From D towards DQG, one inequality at a time: 1H-1,2,3-triazole (C₂H₃N₃) with N1–H3 at 1.5 Å, (8e, 8o)

The model geometry is planar Cs, with these bond lengths in Å: C1–C2 1.37; C1–N3 1.35; C2–N1 1.35; N1–N2 1.33; N2–N3 1.27; C1–H1 1.07; C2–H2 1.07; N1–H3 1.01. Angles: N1–C2–C1 104°, N3–C1–C2 108°, H2–C2–C1 133°, H1–C1–C2 130°, H3–N1–C2 129°. From there N1–H3 is set to 1.5 Å, the pieces moving rigidly. H is the Coulomb Hamiltonian of 8 electrons in the 8 natural orbitals of a ¹A′ CASSCF/6-31G solution, with 14 inner orbitals (13 a′, 1 a″) kept full. This finite model is defined by its integrals in double precision, and its lower bounds say nothing about the continuum.

Orbitals (Cs labels; main atomic weights):
1 (a′): σ(C1–N3); N3 2p 52%, C1 2p 33%
2 (a″): π(C1–C2, C1–N3); C1 2p 49%, N3 2p 33%
3 (a′): σ(N1–H3); N1 2p 47%, H3 1s 38%
4 (a″): π(N2–N3); N2 2p 46%, C2 2p 26%
5 (a″): π*(C–N, N–N); N2 2p 40%, N3 2p 25%, N1 2p 18%
6 (a′): σ*(N1–H3); H3 1s 61%, N1 2p 26%
7 (a″): π*(C1–C2, C1–N3); C1 2p 46%, C2 2p 30%
8 (a′): σ*(C1–N3); C1 2p 33%, N3 2p 30%, C1 2s 18%

The determinant Φ with occupations |22220000⟩ lies at −240.5277 hartree. E is H's lowest singlet eigenvalue, in millihartree (mEh) from there, and −E will be called the correlation energy. Starting from the D lower bound, how much does each short violated inequality of type Q or G buy?

Energy bounds are rounded outwards (lower ones down, upper ones up). The gaps and percentages that follow come from the printed numbers.

⟨H⟩ is linear in the one- and two-electron density matrices (the moments), so its minimum under conditions that every state obeys is a lower bound, here certified in interval arithmetic. The minimizing moments are called the optimum. With annihilators a, occupations n = a†a and their total N, ⟨B†B⟩ ≥ 0 for any linear combination B of monomials aa (D), a†a† (Q) or a†a (G). The moments are spin-invariant, and obey the sum rules ⟨X(N − 8)⟩ = ⟨XS_z⟩ = 0 for X = 1 or a†a.

Full CI (900 ¹A′ functions) gives a state Ψ with the leading weights |22220000⟩ 0.881, |22020200⟩ 0.035, |22202000⟩ 0.030, |21211010⟩ 0.018, |20220020⟩ 0.011, |11220011⟩ 0.0060 and occupations 1.978, 1.941, 1.923, 1.909, 0.091, 0.077, 0.059, 0.022. Ψ proves E ≤ −126.09 and is numerically exact, so a lower bound's gap to that is its own slack. D gives E ≥ −4907.0, a gap of 3792% of the correlation energy, and DQG gives E ≥ −138.84 (10%, in 0.4 s). Each step below finds a few monomials that expose a violation in the last optimum, imposes the condition on all their combinations (a small block of its matrix), and minimizes again. Progress is given as a share of the way from D to DQG. Moments are uncertified, and those of the D optimum include the occupations 3.947, 0.000, 3.953, 0.000, 0.000, 0.048, 0.000, 0.053.

Step 1. The optimum violates G on orbitals 1 [σ(C1–N3)] and 3 [σ(N1–H3)]. For B = a†₃↑a₁↓, B†B = n₁↓(1−n₃↑) = n₁↓ − n₁↓n₃↑ has the mean 0.038 in Ψ, but −5.811 in that optimum. Then E ≥ −3769.9, up by 1137.1, and 24% of the way.

Step 2. The optimum violates G on orbitals 1 [σ(C1–N3)] and 6 [σ*(N1–H3)]. For B = a†₁↑a₆↓, B†B = (1−n₁↑)n₆↓ = n₆↓ − n₁↑n₆↓ has the rounded mean 0.000 in Ψ, but −4.400 in that optimum. Then E ≥ −3139.1, up by 630.8, and 37% of the way.

Step 3. The optimum violates G on orbitals 2 [π(C1–C2, C1–N3)] and 3 [σ(N1–H3)]. For B = a†₃↑a₂↓, B†B = n₂↓(1−n₃↑) = n₂↓ − n₂↓n₃↑ has the mean 0.037 in Ψ, but −2.944 in that optimum. Then E ≥ −2852.1, up by 287.0, and 43% of the way.

Step 4. The optimum violates Q on orbital 1 [σ(C1–N3)]. For B = a†₁↑a†₁↓, B†B = (1−n₁↑)(1−n₁↓) = 1 − n₁↑ − n₁↓ + n₁↑n₁↓ has the mean 0.006 in Ψ, but −1.612 in that optimum. Then E ≥ −2726.1, up by 126.0, and 46% of the way.

Step 5. The optimum violates Q on orbital 3 [σ(N1–H3)]. For B = a†₃↑a†₃↓, B†B = (1−n₃↑)(1−n₃↓) = 1 − n₃↑ − n₃↓ + n₃↑n₃↓ has the mean 0.038 in Ψ, but −1.370 in that optimum. Then E ≥ −2499.0, up by 227.1, and 51% of the way.

Step 6. The optimum violates Q on orbital 6 [σ*(N1–H3)]. For B = a†₆↑a†₆↓, B†B = (1−n₆↑)(1−n₆↓) = 1 − n₆↑ − n₆↓ + n₆↑n₆↓ has the mean 0.961 in Ψ, but −1.852 in that optimum. Then E ≥ −2365.3, up by 133.7, and 53% of the way.

Step 7. The optimum violates G on orbitals 1 [σ(C1–N3)] and 3 [σ(N1–H3)]. Take B₁ = a†₃↓a₁↓ and B₂ = a†₁↑a₃↑.
rounded mean of | Ψ | after step 6
B₁†B₁ = n₁↓(1−n₃↓) = n₁↓ − n₁↓n₃↓ | 0.038 | −0.161
B₂†B₂ = (1−n₁↑)n₃↑ = n₃↑ − n₁↑n₃↑ | 0.010 | −0.335
B₁†B₂ = a†₁↓a₃↓a†₁↑a₃↑ = a†₁↑a†₁↓a₃↓a₃↑ | 0.000 | −0.884
The last column's −0.335 for B₂ is already impossible, and the cross term makes it worse. For B = B₁ + B₂, ⟨B†B⟩ = −0.161 − 0.335 − 2×0.884 = −2.264, against 0.048 in Ψ. Then E ≥ −2345.2, up by 20.1, and 54% of the way.

Step 8. The optimum violates G on orbitals 2 [π(C1–C2, C1–N3)], 3 [σ(N1–H3)] and 6 [σ*(N1–H3)]. Take B₁ = a†₃↑a₂↓ and B₂ = a†₆↑a₂↓.
rounded mean of | Ψ | after step 7
B₁†B₁ = n₂↓(1−n₃↑) = n₂↓ − n₂↓n₃↑ | 0.037 | 0.000
B₂†B₂ = n₂↓(1−n₆↑) = n₂↓ − n₂↓n₆↑ | 0.933 | −0.253
B₁†B₂ = −n₂↓a†₆↑a₃↑ | 0.000 | 0.740
The last column's −0.253 for B₂ is already impossible, and the cross term makes it worse. For B = B₁ − B₂, ⟨B†B⟩ = 0.000 − 0.253 − 2×0.740 = −1.733, against 0.970 in Ψ. Then E ≥ −2240.7, up by 104.5, and 56% of the way.

Step 9. The optimum violates G on orbitals 1 [σ(C1–N3)], 3 [σ(N1–H3)] and 6 [σ*(N1–H3)]. Take B₁ = a†₃↑a₁↑ and B₂ = a†₆↑a₁↑.
rounded mean of | Ψ | after step 8
B₁†B₁ = n₁↑(1−n₃↑) = n₁↑ − n₁↑n₃↑ | 0.038 | 0.199
B₂†B₂ = n₁↑(1−n₆↑) = n₁↑ − n₁↑n₆↑ | 0.951 | 0.073
B₁†B₂ = −n₁↑a†₆↑a₃↑ | 0.000 | 0.823
In the last column the cross term's size exceeds the Cauchy–Schwarz limit √(0.199×0.073) = 0.121. For B = B₁ − B₂, ⟨B†B⟩ = 0.199 + 0.073 − 2×0.823 = −1.374, against 0.989 in Ψ. Then E ≥ −2238.1, up by 2.6, and 56% of the way.

Step 10. The optimum violates G on orbitals 1 [σ(C1–N3)], 2 [π(C1–C2, C1–N3)] and 3 [σ(N1–H3)]. Take B₁ = a†₃↑a₂↑ and B₂ = a†₁↑a₂↑.
rounded mean of | Ψ | after step 9
B₁†B₁ = n₂↑(1−n₃↑) = n₂↑ − n₂↑n₃↑ | 0.037 | 0.011
B₂†B₂ = (1−n₁↑)n₂↑ = n₂↑ − n₁↑n₂↑ | 0.009 | −0.177
B₁†B₂ = −n₂↑a†₁↑a₃↑ | 0.000 | 0.664
The last column's −0.177 for B₂ is already impossible, and the cross term makes it worse. For B = B₁ − B₂, ⟨B†B⟩ = 0.011 − 0.177 − 2×0.664 = −1.494, against 0.046 in Ψ. Then E ≥ −2227.9, up by 10.2, and 56% of the way.

Some later steps, taken in the same way:
step | type | the block's lowest eigenvalue | E ≥ | of the way | gap over −E
15 | Q | −0.47 | −2130.0 | 58% | 1589%
20 | Q | −0.46 | −1877.2 | 64% | 1389%
30 | G | −0.34 | −1639.1 | 69% | 1200%
40 | Q | −0.24 | −1530.2 | 71% | 1114%

At step 10, withdrawing the block of step 1, 2, 3, 4, 5, 6, 7, 8, 9 or 10 would cost 76.7, 81.1, under 0.1, 334.9, 396.3, 6.0, 16.4, 85.1, 9.1 or 10.2 mEh. After step 40, the whole matrices still have an eigenvalue of −0.57 in Q and −3.2 in G.